Ground-state bootstrap of an anharmonic well in a magnetic field

A spinless particle of unit mass and charge moves in ℝ², with ħ = 1, in a uniform field B = 4 across the plane. H = ½(p − A)² + V, with A = ½B(−y, x) and
  V = 2x² + 0.25x⁴ + 0.5y² + y⁴ − 0.25x²y² − x³.
Bound the ground energy E₀ on both sides.

Bounds, including those on V and trial energies, are rounded outwards (lower ones down, upper ones up). Widths, growth factors and percentages come from the printed numbers, and keep two significant digits.

Expanded,
  H = 0.5p_x² + 0.5p_y² − 2xp_y + 2yp_x + 0.25x⁴ − 0.25x²y² + y⁴ − x³ + 4x² + 2.5y².
Means are averaged over the symmetry y → −y with complex conjugation. The equations of motion are
  i[H, x] = p_x + 2y
  i[H, y] = p_y − 2x
  i[H, p_x] = 2p_y − x³ + 0.5xy² + 3x² − 8x
  i[H, p_y] = −2p_x + 0.5x²y − 4y³ − 5y
and stationarity gives
  O = y: ⟨p_y⟩ − 2⟨x⟩ = 0
  O = p_x: 2⟨p_y⟩ − ⟨x³⟩ + 0.5⟨xy²⟩ + 3⟨x²⟩ − 8⟨x⟩ = 0
  O = xy: ⟨xp_y⟩ + ⟨yp_x⟩ − 2⟨x²⟩ + 2⟨y²⟩ = 0
  O = xp_x: ⟨p_x²⟩ + 2⟨xp_y⟩ + 2⟨yp_x⟩ − ⟨x⁴⟩ + 0.5⟨x²y²⟩ + 3⟨x³⟩ − 8⟨x²⟩ = 0
  O = yp_y: ⟨p_y²⟩ − 2⟨xp_y⟩ − 2⟨yp_x⟩ + 0.5⟨x²y²⟩ − 4⟨y⁴⟩ − 5⟨y²⟩ = 0
No operator lowers the ground energy, so ⟨O†[H, O]⟩ ≥ 0:
  O = x − iy: −⟨xp_y⟩ + ⟨yp_x⟩ + 2⟨x²⟩ + 2⟨y²⟩ + 1 ≥ 0
  O = p_x + ip_y: −2⟨p_x²⟩ − 2⟨p_y²⟩ + ⟨x³p_y⟩ + 0.5⟨x²yp_x⟩ − 0.5⟨xy²p_y⟩ − 4⟨y³p_x⟩ − 3⟨x²p_y⟩ + 8⟨xp_y⟩ − 5⟨yp_x⟩ + 1.25⟨x²⟩ + 5.75⟨y²⟩ − 3⟨x⟩ + 6.5 ≥ 0
  O = p_x − ip_y: 2⟨p_x²⟩ + 2⟨p_y²⟩ − ⟨x³p_y⟩ − 0.5⟨x²yp_x⟩ + 0.5⟨xy²p_y⟩ + 4⟨y³p_x⟩ + 3⟨x²p_y⟩ − 8⟨xp_y⟩ + 5⟨yp_x⟩ + 1.25⟨x²⟩ + 5.75⟨y²⟩ − 3⟨x⟩ + 6.5 ≥ 0
  O = p_x − ix: −⟨p_x²⟩ + 2⟨xp_y⟩ − 2⟨yp_x⟩ − ⟨x⁴⟩ + 0.5⟨x²y²⟩ + 3⟨x³⟩ − 6.5⟨x²⟩ − 0.25⟨y²⟩ − 3⟨x⟩ + 4.5 ≥ 0
  O = p_y − iy: −⟨p_y²⟩ + 2⟨xp_y⟩ − 2⟨yp_x⟩ + 0.5⟨x²y²⟩ − 4⟨y⁴⟩ − 0.25⟨x²⟩ + ⟨y²⟩ + 3 ≥ 0
Products of x and p are Weyl-ordered.

The lowest Landau level and V ≥ −0.001, which a sum of squares proves, give E₀ ≥ 1.999. With mixed moments, H equals 2.53 + v†Gv, where the positive pivots of G's Gaussian elimination show that it is a sum of squares:
  v = (p_y, ip_x, y², x², iy, x, 1), G = [0.5, −0.3913, 0, 0, −1.203, −1, 0; −0.3913, 0.5, −0.0108, −0.1484, 1, 1.389, −0.04653; 0, −0.0108, 1, −0.125, −0.0033, 0, −0.2072; 0, −0.1484, −0.125, 0.25, −0.0449, −0.5, 0.04543; −1.203, 1, −0.0033, −0.0449, 2.9144, 2.589, −0.0141; −1, 1.389, 0, −0.5, 2.589, 3.90914, −0.1484; 0, −0.04653, −0.2072, 0.04543, −0.0141, −0.1484, 0.062], pivots ≈ 0.50, 0.19, 1.0, 0.12, 0.0023, 0.0021, 0.0039
So E₀ ≥ 2.53.

By themselves, squares O†O with O above weight 2 add nothing, since their leading terms can't cancel. They count in the rows that impose both ⟨O†O⟩ ≥ 0 and ⟨O†[H, O]⟩ ≥ 0. The weights are 1 for x and y and 2 for each momentum. The table has the least and greatest ⟨H⟩ that the constraints allow, for all O up to a weight, from exactly checked semidefinite duals. The width between them is relative to E₀ − min V ≈ 2.63.

constraints | free moments | lower | upper | width | seconds
squares only | 16 | 2.534 | none | — | 0.01
both, weight 2 | 13 | 2.534 | 2.85 | 0.12 | 0.04
both, weight 3 | 27 | 2.62866 | 2.6356 | 0.0026 | 0.07
both, weight 4 | 43 | 2.6290890 | 2.629117 | 1.1×10⁻⁵ | 0.3
both, weight 5 | 70 | 2.62909038 | 2.62909039 | 3.8×10⁻⁹ | 2

A trial state with 46 oscillator states a mode gives E₀ ≤ 2.62909039. With constraints left out at weight 3, each bound's distance from the opposite end of the best interval, [2.62909038, 2.62909039], grows by the factor in brackets:

restriction | lower | upper
momenta appear in no product | 2.6198 (×22) | 2.84 (×32)
no O above weight 2 mixes variables | 2.6245 (×11) | 2.643 (×2.1)
⟨O†[H, O]⟩ ≥ 0 only to weight 2, stationarity kept | 2.534 (×220) | 2.85 (×34)
⟨O†O⟩ only to weight 2 | 2.579 (×120) | 2.82 (×29)

With ⟨H⟩ at most the trial state's energy, the constraints bound other means, beside uncertified values.

mean of | certified at weight 3 | an optimum with squares only
L = xp_y − yp_x | [0.0367, 0.0393] | 0.050
x² + y² | [0.3878, 0.3894] | 0.42
x | [0.12950, 0.12995] | 0.13
x² − y² | [0.0021, 0.0039] | −0.044
(x² + y²)² | [0.2993, 0.3052] | 0.18

The trial states (x + iy)ᵐ exp(−(x² + y²)/4v) have energies
  m = 0: 0.25/v + 6.5v + 3.5v² ≤ 2.673 at v = 0.18
  m = 1: 0.5/v − 2 + 13v + 10.5v² ≤ 3.455 at v = 0.17
At B = 0, weight 3 and a trial state put the ground energy in [1.7530, 1.7553], so the diamagnetic shift is in [0.87379, 0.87610]. Keeping the zero-field state adds B²⟨x² + y²⟩/8 ≈ 1.146, which is 31% above the shift's upper bound. In other fields, at weight 3:

B | E₀ | ⟨xp_y − yp_x⟩
2 | [2.004, 2.019] | [0.029, 0.042]
6 | [3.4359, 3.4399] | [0.034, 0.050]
8 | [4.3270, 4.3300] | [0.034, 0.052]